The magnetization curve of a spin-½ Heisenberg strip with five sites, two triangles and one pentagon per cell

Each cell n ∈ ℤ has spins aₙ, bₙ, cₙ, dₙ and fₙ of length ½ (ħ = 1), and

H = H₀ − h Sᶻ_total, with H₀ = Σₙ [aₙ·bₙ + cₙ·dₙ + aₙ·cₙ + aₙ·dₙ + bₙ·cₙ + cₙ·aₙ₊₁ + dₙ·fₙ + fₙ·bₙ₊₁].

Bound M, the ground state's Sᶻ per cell, for h ≥ 0.

Bounds on energies, M and h are rounded outwards (lower ones down, upper ones up). Widths come from the printed bounds.

Let e(h) be the ground-state energy per cell. At h = 1.5, the translates of

K = 0.7 a₁·b₁ + 0.3 a₂·b₂ + c₁·d₁ + a₁·c₁ + a₁·d₁ + b₁·c₁ + c₁·a₂ + d₁·f₁ + f₁·b₂ − 0.9 aᶻ₁ − 0.6 aᶻ₂ − 0.7 bᶻ₁ − 0.8 bᶻ₂ − 1.5 cᶻ₁ − 1.5 dᶻ₁ − 1.5 fᶻ₁

add up to H. The lowest sectors of K begin at −2.650 for total Sᶻ = −½ (35 states), −3.205 for ½ (35), −3.293 for 3/2 (21) and −2.961 for 5/2 (7). So e(1.5) ≥ −3.293.

Below, L ≤ e comes in the same way from clusters of up to ten spins, with the best added operator that cancels between translates. These are separate certificates, which are not printed, and L(1.5) = −3.09 improves on the bound from K. A matrix-product state with ⟨H₀⟩ ≤ ε and magnetization m (both rounded safely) gives e ≤ U = ε − hm, rounded up. Reversing all spins shows that M ≥ 0 for h > 0. A ground state at h is a trial state at h′, so (h′ − h)M ≤ U(h) − L(h′), and the best h′ on each side gives the last column. A cluster certificate proves M = 2.5 for h > 3.001.

h | ε | m | U | L | proved M
0 | −2.3553 | 0 | −2.3553 | −2.472 | within ±0.37
0.25 | −2.3275 | 0.1345 | −2.3611 | −2.488 | 0 to 0.52
0.5 | −2.2681 | 0.2896 | −2.4129 | −2.538 | 0 to 0.64
0.75 | −2.1498 | 0.5 | −2.5248 | −2.628 | 0.07 to 0.73
1 | −2.1498 | 0.5 | −2.6498 | −2.749 | 0.22 to 0.89
1.25 | −2.1498 | 0.5 | −2.7748 | −2.886 | 0.31 to 1.19
1.5 | −1.5112 | 1 | −3.0112 | −3.09 | 0.52 to 1.43
1.75 | −0.6786 | 1.5 | −3.3036 | −3.367 | 0.85 to 1.61
2 | −0.6786 | 1.5 | −3.6786 | −3.731 | 1.24 to 1.68
2.25 | −0.4746 | 1.5916 | −4.0557 | −4.106 | 1.37 to 1.85
2.5 | 0.0746 | 1.8236 | −4.4844 | −4.517 | 1.51 to 2.04
2.75 | 0.5358 | 2 | −4.9642 | −5.00001 | 1.78 to 2.15
3 | 2.00001 | 2.5 | −5.49999 | −5.50001 | 1.99 to 2.5
3.25 | 2 | 2.5 | −6.125 | −6.125 | 2.5

The trial states stay at m ≈ 1/2 (1/5 of saturation) from h = 0.75 to 1.25, but with U − L up to 0.1112 there, M is held only loosely. The trial state at h = 0.75 has, averaged over n, ⟨aᶻₙ⟩ = 0.154, ⟨bᶻₙ⟩ = −0.068, ⟨cᶻₙ⟩ = 0.154, ⟨dᶻₙ⟩ = −0.067, ⟨fᶻₙ⟩ = 0.326, ⟨aₙ·bₙ⟩ = −0.329, ⟨cₙ·dₙ⟩ = −0.329, ⟨aₙ·cₙ⟩ = 0.177, ⟨aₙ·dₙ⟩ = −0.445, ⟨bₙ·cₙ⟩ = −0.445, ⟨cₙ·aₙ₊₁⟩ = −0.193, ⟨dₙ·fₙ⟩ = −0.293 and ⟨fₙ·bₙ₊₁⟩ = −0.293.

The trial states stay at m ≈ 3/2 (3/5 of saturation) from h = 1.75 to 2, but with U − L up to 0.0634 there, M is held only loosely. The trial state at h = 1.75 has, averaged over n, ⟨aᶻₙ⟩ = 0.128, ⟨bᶻₙ⟩ = 0.382, ⟨cᶻₙ⟩ = 0.129, ⟨dᶻₙ⟩ = 0.382, ⟨fᶻₙ⟩ = 0.478, ⟨aₙ·bₙ⟩ = −0.105, ⟨cₙ·dₙ⟩ = −0.105, ⟨aₙ·cₙ⟩ = −0.081, ⟨aₙ·dₙ⟩ = −0.132, ⟨bₙ·cₙ⟩ = −0.131, ⟨cₙ·aₙ₊₁⟩ = −0.419, ⟨dₙ·fₙ⟩ = 0.147 and ⟨fₙ·bₙ₊₁⟩ = 0.147.

At h = 1, the rows 0.5 and 1.5 give (−2.538 + 2.6498)/0.5 ≤ M ≤ (−2.6498 + 3.09)/0.5. That interval depends on the cluster (a run of sites in the order a₁, b₁, c₁, d₁, f₁, a₂, …) as follows. The row a₁…b₂ beats the −3.293 of K on the same cluster, because K has only simple weights and no other added operator.

best of up to three clusters of each length, by the sum of both L | L(0.5) | L(1.5) | M(1) | width, as a part of saturation | time
a₁…b₂ | −2.734 | −3.29 | 0 to 1.29 | 52% | 0.2 s
a₁…c₂ | −2.653 | −3.212 | 0 to 1.13 | 45% | 0.4 s
c₁…a₃ | −2.57 | −3.103 | 0.15 to 0.91 | 30% | 2 s
first table (up to 10 spins) | −2.538 | −3.09 | 0.22 to 0.89 | 27% | 7 s

The rounded table can't prove an exactly flat plateau, but it limits how wide one can be. A state of magnetization M has ⟨H₀⟩ ≥ L + hM for every row of the first table. To be a ground state it must lie at or below every trial energy, which is possible only between the fields listed here for chosen values of M.

M | ⟨H₀⟩ ≥ | lowest h | highest h
1/2 | −2.249 | (−2.249 + 2.3275)/(0.5 − 0.1345) ≥ 0.21 | (−1.5112 + 2.249)/(1 − 0.5) ≤ 1.48
3/2 | −0.731 | (−0.731 + 1.5112)/(1.5 − 1) ≥ 1.56 | (0.0746 + 0.731)/(1.8236 − 1.5) ≤ 2.49